Is there a complete gap above band 1 of a face-centred cubic lattice with space group Fm3̄?

An atom in the infinite continuum has H = −∇² + V with

V = 12 cos x cos y cos z + [cos(4x + 2y) + cos(4x − 2y) + cyclic].

Lengths are in units of a/2π and energies of (2πħ/a)²/2m, for a cube of side a. Reciprocal vectors G = (h, j, l) have integer entries that are all even or all odd, and |G|² = h² + j² + l². Bound Δ = min E₂(k) − max E₁(k), over the whole Brillouin zone of the primitive cell. “+ cyclic” adds the two images, under x → y → z → x, of all the terms before it in its sum.

Bounds are rounded outwards (lower ones down, upper ones up), and squared distances are rounded up. Percentages and bounds on Δ come from the printed numbers, unless marked “before rounding” or “by slope”.

Term by term V ≥ −(12×1 + 1×6) = −18, and subdividing the cell proves V ≥ v = −9.62. Treated as separate oscillators (uncertified), the wells give no gap above band 1, to the digits shown.

well at (in units of π) | per primitive cell | V | curvatures κ | quanta √(2κ) | lowest level
(0, 0.80, 0.16) | 12 | −9.61 | 2.30, 18.2, 27.3 | 2.14, 6.03, 7.39 | −1.83
(0.14, 0.14, 0.86) | 8 | −9.61 | 4.05, 4.05, 34.5 | 2.85, 2.85, 8.31 | −2.61
(1/2, 1/2, 1/2) | 2 | −6.00 | 40.0, 40.0, 40.0 | 8.94, 8.94, 8.94 | 7.41

Symmetry and time reversal leave 1/24 of the zone, a polyhedron with corners Γ = (0, 0, 0), L = (1/2, 1/2, 1/2), X = (1, 0, 0), K = (3/4, 3/4, 0), K′ = (3/4, 0, 3/4), W = (1, 1/2, 0) and W′ = (1, 0, 1/2), where |k|² ≤ 5/4. Plane waves up to a cutoff give upper bounds. On the rest H(k) ≥ d(G) = (|G| − |k|max)² − 9.62. If every d exceeds −1.5, subtracting Σ V|G⟩⟨G|V/(d + 1.5) over them (Schur) gives a lower matrix, whose levels below −1.5 are lower bounds at every k. Where a coarse search puts the edges, the two matrices give:

G² up to | waves | least d | E₁ at W | E₂ at X
8 | 27 | (√11 − 1.12)² − 9.62 ≈ −4.8 | ≤ −4.34, no lower bound | ≤ −0.38, no lower bound
16 | 65 | (√19 − 1.12)² − 9.62 ≈ 0.9 | [−5.41, −4.85] | [−3.08, −1.50]
27 | 169 | (√32 − 1.12)² − 9.62 ≈ 11.0 | [−4.974, −4.918] | [−1.820, −1.773]
40 | 283 | (√43 − 1.12)² − 9.62 ≈ 19.9 | [−4.9494, −4.9412] | [−1.802, −1.788]
56 | 459 | (√59 − 1.12)² − 9.62 ≈ 33.4 | [−4.94656, −4.94570] | [−1.7976, −1.7950]

With 459 waves, the symmetry points and corners show that Δ ≤ −1.79 + 4.95 = 3.16:

k | levels for V = 0 | E₁ | E₂
Γ | 0, 3 (×8) | [−4.98, −4.97] | [−1.59, −1.58]
L | 3/4 (×2) | [−4.96, −4.95] | [−1.80, −1.78]
X | 1 (×2) | [−4.95, −4.94] | [−1.80, −1.79]
W | 5/4 (×4) | [−4.95, −4.94] | [−1.74, −1.73]
K | 9/8 (×3) | [−4.95, −4.94] | [−1.77, −1.76]

In between, use that H(k) − |k|² is affine in k. Cut the domain into eight cells and freeze the lowest state of each centre. Its energy is at least E₁ and convex in k, so the corners prove E₁ ≤ −4.57:

corners (worst 6 cells) | top Ritz value there
Γ, X, (1/2, 1/4, 0), W′ | −4.57, −4.78, −4.89, −4.65
Γ, L, (1/2, 1/4, 0), W′ | −4.63, −4.79, −4.89, −4.59
Γ, L, K, (1/2, 1/4, 0) | −4.63, −4.79, −4.68, −4.92
Γ, L, K′, (1/2, 0, 1/4) | −4.63, −4.79, −4.68, −4.92
(1/2, 1/4, 0), L, W, W′ | −4.82, −4.79, −4.78, −4.72
(1/2, 1/4, 0), X, W, W′ | −4.79, −4.87, −4.81, −4.75

For E₂, cut the domain afresh, and in each cell add to the lower matrix a large multiple of the projector on the centre's lowest state. That has rank one, so the least eigenvalue μ is still at most E₂. For any point c, μ − |k − c|² is concave in k, so its least value at the corners bounds the whole cell. With rounded entries this gives E₂ ≥ −2.31:

corners (worst 6 cells) | μ there | c | squared distance to c | least difference
Γ, L, (1/2, 1/4, 0), W′ | −1.90, −1.92, −1.73, −2.06 | (0.56, 0, 0.28) | 0.40, 0.31, 0.15, 0.25 | −2.31
Γ, X, (1/2, 1/4, 0), W′ | −1.95, −1.95, −1.72, −1.99 | (0.52, 0, 0.26) | 0.34, 0.30, 0.14, 0.29 | −2.29
Γ, L, K, (1/2, 1/4, 0) | −1.90, −1.92, −1.96, −1.72 | (0.4, 0.4, 0) | 0.32, 0.27, 0.25, 0.04 | −2.22
Γ, L, K′, (1/2, 0, 1/4) | −1.90, −1.92, −1.96, −1.72 | (0.4, 0, 0.4) | 0.32, 0.27, 0.25, 0.04 | −2.22
(1/2, 1/4, 0), L, W, W′ | −1.82, −1.83, −1.88, −1.93 | (0.86, 0.27, 0.31) | 0.23, 0.22, 0.17, 0.13 | −2.06
(1/2, 1/4, 0), X, W, W′ | −1.85, −1.83, −1.82, −1.88 | (0.82, 0.18, 0.23) | 0.17, 0.12, 0.19, 0.14 | −2.02

Conversely, E₁ ≥ −4.94656 at W and E₂ ≤ −1.795 at X, so Δ ≤ 3.15156. The slack is the distance to that, as a share of its size. Now bisect the worst cell repeatedly, each half keeping its parent's bound if that is better. Here the corner values and distances aren't rounded. For comparison, the last column uses only that √(E + 9.62) has slope at most 1 in k, with at least as many cells.

cells | max E₁ ≤ | min E₂ ≥ | Δ ≥ | slack | time | Δ ≥, by slope
4 + 4 | −4.37 | −2.35 | 2.02 | 36% | 0.6 s | −4.47
8 + 8 | −4.57 | −2.30 | 2.27 | 28% | 1.5 s | −3.15
40 + 40 | −4.82 | −1.92 | 2.90 | 8.0% | 8.3 s | −0.30
200 + 200 | −4.910 | −1.811 | 3.099 | 1.7% | 44 s | 1.21
800 + 800 | −4.934 | −1.798 | 3.136 | 0.49% | 170 s | 1.94

So 3.136 ≤ Δ ≤ 3.15156, and the gap is complete. Before rounding, the cutoff's uncertainty in the two levels behind the upper bound makes up 23% of this interval. The cells that could still hold the edges are too spread out to locate them.

The same proof at other depths gives:

V scaled by | max E₁ | min E₂ | Δ
0.25 | [0.16, 0.19] | [0.82, 0.84] | [0.63, 0.68]
0.5 | [−1.37, −1.33] | [0.39, 0.41] | [1.72, 1.78]
0.75 | [−3.10, −3.06] | [−0.50, −0.49] | [2.56, 2.61]
1 | [−4.94656, −4.934] | [−1.798, −1.795] | [3.136, 3.15156]